A moment hierarchy for spins 1/2 on a pair of 8-rings joined through a linking site

All 17 sites have spin s = 1/2. H = Σ J Sᵢ·Sⱼ over 18 bonds:
J = 1 on the path 1–2–…–8, the path 9–10–…–16, 1–8, 1–17, 9–16, 9–17
It has 131,072 states and 8 site symmetries. Enclose its ground-state energy E₀.

Bounds are rounded outwards (lower ones down, upper ones up). Gaps and percentages come from the printed bounds.

Luttinger–Tisza. As a matrix, J + diag(μ) ⪰ 0 for μ = 3 on {1,9} and 2 on {2…8,10…17}. Then H + ½Σ μSᵢ² is a sum of squares, and E₀ ≥ −½Σ μ s(s+1) = −½(2×3×0.75 + 15×2×0.75) ≥ −13.5000. With s² instead, unentangled states have ⟨H⟩ ≥ −4.5000.

Or split H into solvable pieces and their symmetry images, and add up the minima. S(A) sums the spins on the sites A:
  S₁·S(2,8,17) ≥ −(1/2)×(3/2 + 1) = −1.25; likewise S₉·S(10,16,17)
  S₃·S(2,4) ≥ −(1/2)×(1 + 1) = −1; likewise S₇·S(6,8), S₁₁·S(10,12) and S₁₅·S(14,16)
  S₅·S(4,6) ≥ −(1/2)×(1 + 1) = −1; likewise S₁₃·S(12,14)
So E₀ ≥ −2×1.25 − 4×1 − 2×1 = −8.5. Luttinger–Tisza's optimum would make S₁·S(2,8,17) ≈ −2.2, below its minimum.

Singlets on 1–17, 2–3, 4–5, 6–7, 9–16, 10–11, 12–13, 14–15 give E₀ ≤ −8×0.75 = −6.

Matrix-product states of spin 1/2 keeping 10 and 30 multiplets (0.6 s) certify E₀ ≤ −7.7486 and −7.7486. From below, minimize ⟨H⟩ over moments that obey ⟨O†O⟩ ≥ 0 for O in a growing span of operators, and two commutator conditions that any ground state meets. Quadratics are Sᵢ·Sⱼ, Sᵢ×Sⱼ and the symmetric traceless tensors SᵢᵃSⱼᵇ. Gaps are relative to the best trial energy, −7.7486:
  the identity and the 17 spins, which is Luttinger–Tisza with the best μ (36 moments, <0.1 s): E₀ ≥ −13.5000, gap 74%
  + quadratics on the 18 bonds (120 moments, <0.1 s): E₀ ≥ −7.9767, gap 2.9%
  + quadratics on 39 pairs within distance 2 (370 moments, 0.2 s): E₀ ≥ −7.9310, gap 2.4%
  + quadratics on all 136 pairs (1257 moments, 3 s): E₀ ≥ −7.7984, gap 0.64%
  + ⟨[H, Sᵢ·Sⱼ×Sₖ]⟩ = 0 (1257 moments, 3 s): E₀ ≥ −7.7789, gap 0.39%
  + ⟨[O†, [H, O]]⟩ ≥ 0 (1257 moments, 8 s): E₀ ≥ −7.7704, gap 0.28%
  + Sᵢ(Sⱼ·Sₖ) and Sᵢ·Sⱼ×Sₖ on connected sites (1629 moments, 8 s): E₀ ≥ −7.7552, gap 0.085%
So −0.45619 ≤ E₀/17 ≤ −0.45580. Entanglement gains at least −4.5 + 7.7486 = 3.2486, and the enclosure's width, 0.0066, is 0.20% of that.

The quadratics gain 5.7016 in reaching −7.7984. That bound falls to −7.8453 (under 1% of the gain lost) without Sᵢ·Sⱼ, falls to −7.8237 (under 1% of the gain lost) without Sᵢ×Sⱼ and falls to −7.8068 (under 1% of the gain lost) without the tensors.

Uncertified mean ⟨Sᵢ·Sⱼ⟩ in the last relaxation (trial state in brackets), for 33 of the 136 pairs:
  distance 1: −0.372 (−0.370) on 4 pairs like 1–2, −0.381 (−0.382) on 2 pairs like 1–17, −0.488 (−0.488) on 4 pairs like 2–3, −0.433 (−0.431) on 4 pairs like 3–4, −0.456 (−0.456) on 4 pairs like 4–5
  distance 2: 0.177 (0.177) on 4 pairs like 1–3, 0.137 (0.139) on 1–9
  distance 3: −0.160 (−0.159) on 4 pairs like 1–4
  distance 4: 0.134 (0.133) on 2 pairs like 1–5
  distance 5: −0.071 (−0.071) on 4 pairs like 1–12
The pieces' gap of 9.7% arises as the trial state's unrounded correlations give S₁·S(2,8,17) ≈ −1.12 against −1.25, S₃·S(2,4) ≈ −0.92 against −1 and S₅·S(4,6) ≈ −0.91 against −1.

With ⟨H⟩ at most the trial energy, quadratics and commutators certify that in any ground state ⟨Sᵢ·Sⱼ⟩, averaged over the 4 pairs like 1–2, is in [−0.389, −0.349], below the unentangled limit −0.25. Likewise S(S+1) ≤ 1.1, so the total spin is 1/2. As no loop is frustrated, Lieb–Mattis agrees.